Weighted clusters for the spin-1/2 XY model on the triangle-decorated martini lattice, J = (1, 1, 1, 1, 1), Δ = 0

Spins 1/2 sit on the infinite martini lattice with an extra site joined to both ends of every bond. Its 2D cell has ten sites (A1 to A3, B, C1 to C3, D1 to D3), and B(0,−1) is B shifted by (0,−1) cells. Each cell's 18 bonds form five symmetry classes:
class 1, J₁ = 1: A1–A2, A1–A3, A2–A3 (original bonds, making triangles)
class 2, J₂ = 1: A1–C1, A1–C3, A2–C1, A2–C2, A3–C2, A3–C3 (making hexagons)
class 3, J₃ = 1: A1–B(0,−1), A2–B, A3–B(−1,0) (original bonds, making three-arm stars)
class 4, J₄ = 1: A1–D3(0,−1), A2–D1, A3–D2 (making dimers)
class 5, J₅ = 1: B–D1, B–D2(1,0), B–D3 (making three-arm stars)
H = Σ J (SˣᵢSˣⱼ + SʸᵢSʸⱼ + Δ SᶻᵢSᶻⱼ) counts each bond once, with Δ = 0 and ħ = 1. Bound the ground-state energy per site, e.

Bounds are rounded outwards (lower ones down, upper ones up), and a tiny safety margin can shift even round values. Unless stated otherwise, gaps and percentages come from the printed numbers.

Let t₁, t₂, t₃, t₄, t₅ be the means of ⟨SˣSˣ + SʸSʸ⟩ over each class and z₁, z₂, z₃, z₄, z₅ those of ⟨SᶻSᶻ⟩ over each class. Then e = 0.3 t₁ + 0.6 t₂ + 0.3 t₃ + 0.3 t₄ + 0.3 t₅. One bond splits by its total Sᶻ, with levels −0.5, 0.5, 0. Term by term, e ≥ −(9/5) × 0.5 = −0.9000.

Any state bounds e from above. These repeat a unit along the given cell vectors, perhaps with commuting or disjoint gates on top, so that interval arithmetic can evaluate them on the infinite lattice.
optimized unit | repeated by | e ≤
ten unentangled spins | (1,0) (0,1) | −0.2125 + 10⁻⁶
ten spins with 18 commuting gates exp(−iθSᶻSᶻ), one a bond, in local axes | (1,0) (0,1) | −0.2619
two 10-site clusters | (1,0) (1,−2) | −0.2653
two 10-site clusters joined by four 4-site gates | (1,0) (1,−2) | −0.2710

For Anderson's cluster bound, spread one cell's total couplings, 3 for t₁, 6 for t₂, 3 for t₃, 3 for t₄, 3 for t₅, 0 for z₁, 0 for z₂, 0 for z₃, 0 for z₄ and 0 for z₅, over the matching terms in a cluster, to make an operator W. Averaged over its symmetry copies, ⟨W⟩ = 10e in the ground state, so e ≥ λ/10 for its lowest eigenvalue λ. The weights can be tuned, and other terms added with weights that cancel over equivalent places, since neither changes that average. These are five of 33 clusters tried with tuned weights, each the best trade-off of bound and simplicity in its size range, except IV, picked as a weaker contrast:
I, a class-2 bond with three of its five neighbours: A1, C1, A2, D3(0,−1), B(0,−1)
II, A1 with its six neighbours and two further sites: A1, B(0,−1), D3(0,−1), A2, A3, C1, C3, D1(0,−1), D2(1,−1)
III, A1 with its six neighbours and five further sites: A1, B(0,−1), D3(0,−1), A2, A3, C2, C1, C3, A2(0,−1), A3(1,−1), D1(0,−1), D2(1,−1)
IV, a class-1 triangle with its nine neighbours: A1, A2, A3, C1, C2, C3, D1, D2, D3(0,−1), B, B(−1,0), B(0,−1)
V, A1 with its six neighbours and seven further sites: A1, B(0,−1), D3(0,−1), A2, A3, C2, C1, C3, A2(0,−1), A3(1,−1), D1(0,−1), D2(1,−1), D1, D2

The table has certified lower bounds on e, with the number of free weights in brackets. The gap is from a row's best bound to the best trial state's energy, relative to that energy's magnitude, 0.2710.
cluster | sites | bonds by class | equal weights | tuned weights | added pair terms | added four-site terms | gap | seconds
I | 5 | 1+2+1+1+1 | −0.3001 | −0.3001 (2) | none free | none free | 11% | 0.1
II | 9 | 3+4+1+1+3 | −0.4077 | −0.2852 (6) | −0.2839 (8) | not run | 4.8% | 0.4
III | 12 | 3+6+3+3+3 | −0.3001 | −0.2803 (12) | −0.2786 (24) | not run | 2.8% | 3
IV | 12 | 3+6+3+3+3 | −0.3001 | none free | none free | not run | 11% | 0.3
V | 14 | 3+6+3+5+3 | −0.3065 | −0.2793 (14) | −0.2780 (38) | not run | 2.6% | 22
On V, tuned weights close 77% of the gap from −0.3065 and added pair terms 3.7%. The 9 sites of II beat the 12 of IV by 0.0162.

Number the sites of II from 1 to 9. Each row's terms share its weight evenly.
for | terms | equal weight | mean in a ground state of that W | tuned weight
t₁ | 1–4, 1–5 | 2 | 0.033 | 2.922
t₁ | 4–5 | 1 | −0.159 | 0.078
t₂ | 1–6, 1–7 | 3 | −0.044 | 3.675
t₂ | 4–6, 5–7 | 3 | −0.467 | 2.325
t₃ | 1–2 | 3 | −0.250 | 3
t₄ | 1–3 | 3 | −0.423 | 3
t₅ | 2–3 | 1 | 0.200 | 2.695
t₅ | 2–8, 2–9 | 2 | −0.316 | 0.305
z₁ | 1–4, 1–5 | 0 | 0.004 | −0.009
z₁ | 4–5 | 0 | −0.012 | 0.009
z₂ | 1–6, 1–7 | 0 | −0.006 | 0.588
z₂ | 4–6, 5–7 | 0 | −0.219 | −0.588
z₃ | 1–2 | 0 | −0.075 | 0
z₄ | 1–3 | 0 | −0.184 | 0
z₅ | 2–3 | 0 | 0.020 | −0.532
z₅ | 2–8, 2–9 | 0 | −0.095 | 0.532
Equal weights let t₂ be −0.467 on 4–6 but −0.044 on the equivalent 1–6. Tuning gives these two terms the weights 1.2 and 1.8, and both means become −0.245 in a mixture of the tuned W's lowest states. For total Sᶻ = 1/2, 3/2, 5/2, 7/2, 9/2, W's lowest levels are −2.8511, −2.8503, −2.8223, −2.3810, 0.0000. With these rounded weights, interval Cholesky factorization proves W ≥ −2.8511, so e ≥ −0.2852.

That optimum still tells apart operators that the lattice makes equivalent. Added terms equalize the sets (a) and (b) in turn.
set | added terms | mean just before its turn | weight
(a) | Sᶻ₃Sᶻ₈, Sᶻ₃Sᶻ₉ | 0.002 | −0.33
(a) | Sᶻ₈Sᶻ₉ | 0.060 | 0.33
(b) | SˣSˣ + SʸSʸ on 3–8, 3–9 | 0.133 | −0.05
(b) | SˣSˣ + SʸSʸ on 8–9 | 0.249 | 0.05
The 16 earlier weights are now 2.93, 0.07, 3.66, 2.34, 3, 3, 2.81, 0.19, −0.01, 0.01, 0.62, −0.62, 0, 0, −0.99, 0.99. With this rounding, W ≥ −2.8387, so e ≥ −0.2839, a gain of 0.0013. With unrounded weights, the two steps bring 76% and 24% of the gain.

The best lower bound is the table's entry for V with added pair terms, whose certificate isn't printed. So −0.2780 ≤ e ≤ −0.2710, which is 0.0585 to 0.0655 below the unentangled state's −0.2125. Diagonalizing 10 sites with periods (1,0) (0,1) gives an uncertified −0.2756.
uncertified mean | optimum of cluster V | best trial state | difference × coefficient in e
t₁ | 0.0322 | 0.0416 | 0.0028
t₂ | −0.2462 | −0.2471 | −0.0005
t₃ | 0.0053 | 0.0379 | 0.0098
t₄ | −0.2401 | −0.2505 | −0.0031
t₅ | −0.2313 | −0.2382 | −0.0021
z₁ | 0.0126 | 0.0184 | 0.0000
z₂ | −0.1030 | −0.1018 | 0.0000
z₃ | 0.0014 | 0.0147 | 0.0000
z₄ | −0.1018 | −0.1037 | 0.0000
z₅ | −0.0985 | −0.0968 | 0.0000
The last column adds up to 0.0069, which differs from cluster V's gap of 0.0070 owing to rounding.

Retuning cluster III, without added terms, at other values of Δ gives these bounds, beside some of its uncertified means:
Δ | e ≥ | z₁ | z₂ | z₃ | z₄ | z₅
−0.6 | −0.2701 | 0.25 | 0.25 | 0.25 | 0.25 | 0.25
−0.4 | −0.2342 | −0.001 | −0.08 | 0.01 | −0.10 | −0.09
−0.2 | −0.2566 | 0.01 | −0.10 | 0.01 | −0.10 | −0.09
0.2 | −0.3049 | 0.004 | −0.11 | 0.0002 | −0.11 | −0.10
0.4 | −0.3301 | 0.002 | −0.11 | −0.002 | −0.11 | −0.10
0.8 | −0.3824 | 0.002 | −0.11 | −0.01 | −0.11 | −0.11
Used as a trial state at another Δ, the original ground state has energy e + (0.3 z₁ + 0.6 z₂ + 0.3 z₃ + 0.3 z₄ + 0.3 z₅)(Δ), which can't be below that row's bound. Since e ≤ −0.2710, Δ = 0.8 gives 0.3 z₁ + 0.6 z₂ + 0.3 z₃ + 0.3 z₄ + 0.3 z₅ ≥ (−0.3824 + 0.2710)/0.8 ≥ −0.140 and Δ = −0.4 gives 0.3 z₁ + 0.6 z₂ + 0.3 z₃ + 0.3 z₄ + 0.3 z₅ ≤ (−0.2342 + 0.2710)/(−0.4) ≤ −0.092.